Bounds on the lowest ²Eu and ⁴A₂g levels of He₄⁵⁺ (square, R = 0.8 bohr)

Three electrons move in the continuum around fixed nuclei: He(1), He(2), He(3) and He(4) go round a square of side R, where R = 0.8. In atomic units Ĥ = h₁ + h₂ + h₃ + 1/r₁₂ + 1/r₁₃ + 1/r₂₃, with h = −∇²/2 − 2/r_He(1) − 2/r_He(2) − 2/r_He(3) − 2/r_He(4). Energies omit the nuclear repulsion, 4·4/0.8 + 2·4/1.1314 ≈ 27.071. The point group is D4h, with He(1) at (0.57, 0, 0), He(2) at (0, 0.57, 0), He(3) at (−0.57, 0, 0) and He(4) at (0, −0.57, 0). In each of the sectors ²Eu (transforming like x) and ⁴A₂g (transforming like xy(x² − y²)), the levels are E₀ ≤ E₁ ≤ …, with each multiplet counted once. Enclose E₀.

Bounds are rounded outwards (lower ones and ρ down, upper ones up). Percentage gaps come from the printed numbers.

The simplest bound unites the centres. With the hydrogen-like g_A = −∇²/2 − 8/r_A, h = (1/4)g_He(1) + (1/4)g_He(2) + (1/4)g_He(3) + (1/4)g_He(4), so dropping the repulsion and filling each g's shells gives at least −72 for doublets (1s² 2s) and −48 for quartets (1s 2s 2p). The states of h below −1.56 are counted by the eigenvalues above 1 of its Birman–Schwinger kernel. Expanding that in 2024 Sturmians, with a bound on the rest, shows that eigenvalue number 30 is at most 0.953, so there are only 29: 5×a₁g + 5×eu + 4×a₂u + 2×b₁g + 2×b₂g + 2×eg + b₂u + b₁u. Gaussian orbitals |i⟩ approximate those, and 2×a₁g + b₁g + b₂g + eg + eu more allow for correlation. Bounds on their residuals prove h ≥ Σ eᵢ|i⟩⟨i| − 1.56(1 − P), where P projects on all 37. These are the main ones used below, with their radius about the centre of charge and their e:

orbital | √⟨r²⟩ | e
1a₁g | 0.651 | −10.034
1eu | 0.860 | −7.028
1a₂u | 1.06 | −5.247
1b₁g | 1.15 | −4.343
2a₁g | 1.5 | −4.222
2eu | 1.9 | −3.156
3eu | 2.2 | −2.095
4eu | 2.4 | −1.954

Without repulsion a configuration has its bare energy, the sum of its e. Bazley's projection restores part of the repulsion: by Cauchy–Schwarz, 1/r₁₂ is at least the operator that is (Q r₁₂ Q)⁻¹ on a set Q of orbital pairs and 0 elsewhere. One use of it is to split Ĥ into pairs, as half the sum of hᵢ + hⱼ + 2/rᵢⱼ. Each term is then above −15.195 (³Eu) as a triplet and −17.419 (¹A₁g) as a singlet. That gives (3/4)(−15.195 − 17.419) ≥ −24.461 for doublets, which have on average 3/2 pairs of each kind, and (3/2)(−15.195) ≥ −22.793 for quartets, whose three pairs are all triplets. With the three projected repulsions kept together, a state with an electron outside P is only known to lie above the other two electrons' bound plus that electron's −1.56. That is a ceiling on the bounds, at −18.699 − 1.56 = −20.259 for doublets and −16.113 − 1.56 = −17.673 for quartets. With all pairs in Q, the sectors with the lowest bounds are:

sector | lowest configuration | bare | configurations | E₀ ≥
²Eu | (1a₁g)² 1eu | −10.034 − 10.034 − 7.028 = −27.096 | 2200 | −23.643
²A₂u | (1a₁g)² 1a₂u | −10.034 − 10.034 − 5.247 = −25.315 | 1118 | −22.149
²A₁g | (1a₁g)² 2a₁g | −10.034 − 10.034 − 4.222 = −24.290 | 1213 | −21.491
²B₁g | (1a₁g)² 1b₁g | −10.034 − 10.034 − 4.343 = −24.411 | 1099 | −21.388
²B₂g | 1a₁g (1eu)² | −10.034 − 7.028 − 7.028 = −24.090 | 1099 | −21.059
⁴A₂g | 1a₁g (1eu)² | −10.034 − 7.028 − 7.028 = −24.090 | 499 | −21.266
⁴Eg | 1a₁g 1eu 1a₂u | −10.034 − 7.028 − 5.247 = −22.309 | 955 | −19.662
⁴Eu | 1a₁g 1eu 1b₁g | −10.034 − 7.028 − 4.343 = −21.405 | 992 | −18.965
⁴B₂g | 1a₁g 1eu 2eu | −10.034 − 7.028 − 3.156 = −20.218 | 491 | −18.171
⁴B₁g | 1a₁g 1eu 2eu | −10.034 − 7.028 − 3.156 = −20.218 | 491 | −18.166

The next bare energies in ²Eu are (1a₁g)² 2eu at −23.224, (1a₁g)² 3eu at −22.163 and (1a₁g)² 4eu at −22.022. The next bare energies in ⁴A₂g are 1a₁g 1eu 2eu at −20.218, 1a₁g 1eu 3eu at −19.157 and 1a₁g 1eu 4eu at −19.016. With Q limited to pairs of the lowest orbitals (50 s in all), the ceiling and the first two levels' bounds are:

orbitals | ²Eu ceiling | E₀ ≥ | E₁ ≥ | ⁴A₂g ceiling | E₀ ≥ | E₁ ≥
3 | −20.385 | −23.948 | −21.982 | −17.757 | −21.489 | −19.354
4 | −20.377 | −23.940 | −21.974 | −17.757 | −21.489 | −19.354
5 | −20.374 | −23.911 | −21.971 | −17.749 | −21.471 | −19.346
7 | −20.341 | −23.847 | −21.938 | −17.726 | −21.412 | −19.323
12 | −20.331 | −23.803 | −20.867 | −17.714 | −21.375 | −18.250
17 | −20.320 | −23.783 | −20.824 | −17.708 | −21.364 | −18.231
29 | −20.315 | −23.765 | −20.803 | −17.704 | −21.347 | −18.210
32 | −20.279 | −23.707 | −20.757 | −17.689 | −21.306 | −18.182
37 | −20.259 | −23.643 | −20.708 | −17.673 | −21.266 | −18.142

For a normalized ψ of K symmetrized correlated Gaussians, λ = ⟨Ĥ⟩ is an upper bound and r = (Ĥ − λ)ψ is the residual. If λ < ρ ≤ E₁, then (Ĥ − E₀)(Ĥ − ρ) ≥ 0, which gives Temple's E₀ ≥ λ − ‖r‖²/(ρ − λ). Even with half its kinetic energy, h is certified to stay above −12.4. So with T the electrons' kinetic energy and any s > 0, Ĥ + c ≥ (T + s)/2 for c = 37.2 + s/2. Dividing the product by Ĥ + c discounts the residual's short wavelengths, and gives the weighted bound E₀ ≥ λ − μ(ρ + c)/(ρ − λ) for a certified μ ≥ 2⟨r|(T + s)⁻¹|r⟩. Both norms are rounded up far enough to cover the rounding of λ.

²Eu has ρ = −20.708, s = 5 and c = 39.7:

K | λ | ‖r‖² | μ | Temple's bound | weighted bound | seconds
2 | −23.137 | 26.0 | 0.642 | −33.9 | −28.157 | 0.4
4 | −23.337 | 18.4 | 0.283 | −30.34 | −25.382 | 0.7
8 | −23.426 | 14.2 | 0.138 | −28.66 | −24.391 | 1.9
16 | −23.470 | 9.21 | 0.0576 | −26.81 | −23.867 | 5.1
32 | −23.490 | 5.41 | 0.0193 | −25.44 | −23.622 | 16
64 | −23.4963 | 3.30 | 0.00561 | −24.68 | −23.5346 | 58
128 | −23.4981 | 1.61 | 0.00149 | −24.076 | −23.5083 | 200

In the last row ρ − λ = 2.7901, so the weighted bound subtracts 0.00149·18.992/2.7901 ≤ 0.0102.

⁴A₂g has ρ = −18.142, s = 10 and c = 42.2:

K | λ | ‖r‖² | μ | Temple's bound | weighted bound | seconds
1 | −20.744 | 28.2 | 0.699 | −31.6 | −27.207 | 0.3
2 | −21.037 | 21.4 | 0.275 | −28.43 | −23.323 | 0.6
4 | −21.142 | 14.1 | 0.111 | −25.85 | −22.033 | 1.3
8 | −21.188 | 7.67 | 0.0377 | −23.71 | −21.486 | 3.2
16 | −21.2026 | 4.37 | 0.0117 | −22.64 | −21.2946 | 10
32 | −21.2074 | 2.53 | 0.00293 | −22.033 | −21.2304 | 34
64 | −21.20852 | 1.37 | 0.000635 | −21.656 | −21.21351 | 120

In the last row ρ − λ = 3.06652, so the weighted bound subtracts 0.000635·24.058/3.06652 ≤ 0.00499.

Here are the lower bounds together. In brackets is each one's gap to the best upper bound, relative to the ionization energy (the ion's ground energy, from a separate trial function, less this level's upper bound: −18.625 + 23.498 = 4.873 for ²Eu) and the mean electron repulsion (2.783 for ⁴A₂g).

method | ²Eu | ⁴A₂g
united centres | −72 (995%) | −48 (963%)
bare | −27.096 (74%) | −24.090 (104%)
pairs | −24.461 (20%) | −22.793 (57%)
Bazley, 37 orbitals | −23.643 (3.0%) | −21.266 (2.1%)
Temple | −24.076 (12%) | −21.656 (16%)
weighted | −23.5083 (0.21%) | −21.21351 (0.18%)
E₀ ∈ | [−23.5083, −23.4981] | [−21.21351, −21.20852]

⁴A₂g − ²Eu is in [2.28459, 2.29978], and the first row whose bound on ⁴A₂g proves that order is "pairs". Adding at least 27.071 for the centres puts ²Eu above 3.562, at least 9.562 above separated ground-state He⁺ + He⁺ + He⁺ + He²⁺ (−2 − 2 − 2 = −6). Adding at least 27.071 for the centres puts ⁴A₂g above 5.857, at least 11.857 above separated ground-state He⁺ + He⁺ + He⁺ + He²⁺. The lowest doublet is ²Eu, as the same methods give ²A₂u ≥ −22.149, ²A₁g ≥ −21.491, ²B₁g ≥ −21.388 and at least −21.059 in every other sector. The lowest quartet is ⁴A₂g, as the same methods give ⁴Eg ≥ −19.662, ⁴Eu ≥ −18.965, ⁴B₂g ≥ −18.171 and at least −18.166 in every other sector. The last trial functions have these means, which are not bounds (Σ runs over the electrons or their pairs, and equivalent centres are averaged):

state | kinetic energy | r₁₂ | Σ1/rᵢⱼ | Σ1/r_He(1)
²Eu | 9.759 | 1.09 | 3.403 | 4.582
⁴A₂g | 11.464 | 1.23 | 2.783 | 4.432